One biased qubit and two modes with transverse and anisotropic coupling

With Pauli matrices X, Y, Z and untruncated oscillators a and b, in units of a's quantum,
H = 0.5X + 1.5Z + a†a + 2b†b + 0.6X(a + a†) + [(0.4X − 0.2iY)b† + h.c.].
Bound the ground energy E from below, by sums of squares and by constraints on the ground state's moments.

Bounds are rounded outwards (lower ones down, upper ones up). Gaps and percentages come from the printed numbers, unless stated otherwise.

H is real. A Ritz state with up to 8 quanta gives E ≤ −1.73161111, which is S ≈ 0.150 below the uncoupled level at −1.58114. Dropping the squares A†A with A = 0.6X + a and 2A†A with A = 0.2X − 0.1iY + b leaves −0.46 + 0.5X + 1.42Z, so E ≥ −1.9655, a gap of 1.6 S.

Any other squares A†A may be dropped too, if what remains acts on the qubit alone. Letting A combine a, a†, b, b† and qubit operators of the same symmetry gives −1.7383, closing 97% of that gap. Further terms in A, the best pair first, with the runners-up in brackets:
Za and Za†: −1.7342, 99% closed (in their place, the pair with Xa would reach about −1.7354 and that with Zb −1.7380).
iYa and iYa†: −1.73244, 99.6% closed (in their place, the pair with Xa would reach about −1.73323 and that with Xb −1.73386).

Pruned and rounded, such a certificate is H = R + Σ Qᵢⱼvᵢ†vⱼ, with Q positive semidefinite and given by its lower triangle:
v = (X, iY, Z, a, a†, b),
Q = [0.846; −0.75, 0.734; −0.212, 0.25, 0.112; 0.42, −0.194, 0.077, 0.943; 0.18, −0.194, −0.077, 0, 0.057; 0.4, −0.2, 0, 0, 0, 2].
Expanding reproduces H's terms with oscillators, here up to adjoints:
Xa: 0.42 + 0.18 = 0.6
Xb: 0.4
iYb: 0.2
a†a: 0.943 + 0.057 = 1
b†b: 2
iYa: 0.194 − 0.194 = 0
Za: 0.077 − 0.077 = 0
What remains is R = −1.749, so E ≥ −1.749. This short version closes 93% of the first gap.

Allowing every A that is linear in the oscillators is the same as minimizing ⟨H⟩ over moments of degree 2 with all ⟨A†A⟩ ≥ 0, and gives −1.73185. An eigenstate also has ⟨[H, O]⟩ = 0, which that optimum violates. Of the most violated cases, these four gain most, with shares from unrounded bounds:
[H, Za] = −0.6iY − iYa − Za − 1.2i(Ya² + Ya†a) − 0.4(Xab − Xb†a) − 0.8i(Yab + Yb†a) has the mean 0.0025. Imposed alone, it closes 1.2% of what is left.
[H, iYa] = −0.6Z + 3Xa − iYa − Za − 1.2(Za² + Za†a) − 0.8(Zab + Zb†a) has the mean 0.0030. Imposed alone, it closes under 1% of what is left.
[H, Xa] = −0.6 − Xa + 3iYa + 0.4(Zab − Zb†a) has the mean 0.0016. Imposed alone, it closes under 1% of what is left.
[H, Zb] = 0.2X − 0.4iY − iYb − 2Zb − 1.2i(Yab + Ya†b) − 0.4(Xb² − Xb†b) − 0.8i(Yb² + Yb†b) has the mean 8.9e-4. Imposed alone, it closes under 1% of what is left.
A ground state has ⟨O†[H, O]⟩ ≥ 0 as well, since O cannot lower its energy. The cases that limit the fourth moments are
O = a²: ⟨1.2Xa†²a + 2a†²a²⟩ ≤ 0.
O = ab: ⟨0.4Xa†b†a − 0.2iYa†b†a + 0.6Xa†b†b + 3a†b†ab⟩ ≤ 0.
O = b²: ⟨0.8Xb†²b − 0.4iYb†²b + 4b†²b²⟩ ≤ 0.

In the table O runs over the products whose commutator fits the degree, and ⟨Oᵢ†[H, Oⱼ]⟩ is a positive matrix.
constraints | moments | lower bound | gap/S | time
degree 2: squares | 32 | −1.73185 | 0.0016 | 10 ms
and [H, O] | 32 | −1.73174 | 8.6e-4 | 20 ms
and O†[H, O] | 32 | −1.73174 | 8.6e-4 | 20 ms
degree 4: squares alone | 145 | −1.73185 | 0.0016 | 70 ms
and O†[H, O] for O = a², ab, b² | 145 | −1.7316158 | 3.1e-5 | 90 ms
and [H, O] | 145 | −1.7316133 | 1.5e-5 | 0.1 s
and O†[H, O] | 145 | −1.73161112* | 6.7e-8 | 0.2 s
*Proved, but the solver was too inaccurate to tell whether these constraints give more.
Squares of degree 4 alone gain nothing, as their quartic terms cannot cancel. The solver's residuals are bounded with the ground state's ‖aᵏψ‖ ≤ 0.6ᵏ and ‖bᵏψ‖ ≤ 0.3ᵏ, which follow from taking those powers for O. Maximizing ⟨H⟩ under the last row's constraints gives E ≤ −1.7316111 with no trial state.

With ⟨H⟩ held below the Ritz bound, the sixth row encloses these moments of the equal mixture of ground states:
moment | first row's optimum (uncertified) | proved
⟨X⟩ | −0.454 | [−0.4542, −0.4541]
⟨Z⟩ | −0.848 | [−0.8480, −0.8479]
⟨Xa⟩ | −0.254 | [−0.2536, −0.2535]
⟨Xb⟩ | −0.076 | [−0.0754, −0.0753]
⟨iYb⟩ | 0.028 | [0.0277, 0.0278]
⟨a²⟩ | 0.153 | [0.1521, 0.1522]
⟨a†a⟩ | 0.100 | [0.0996, 0.0997]
⟨b†b⟩ | 0.011 | [0.0105, 0.0106]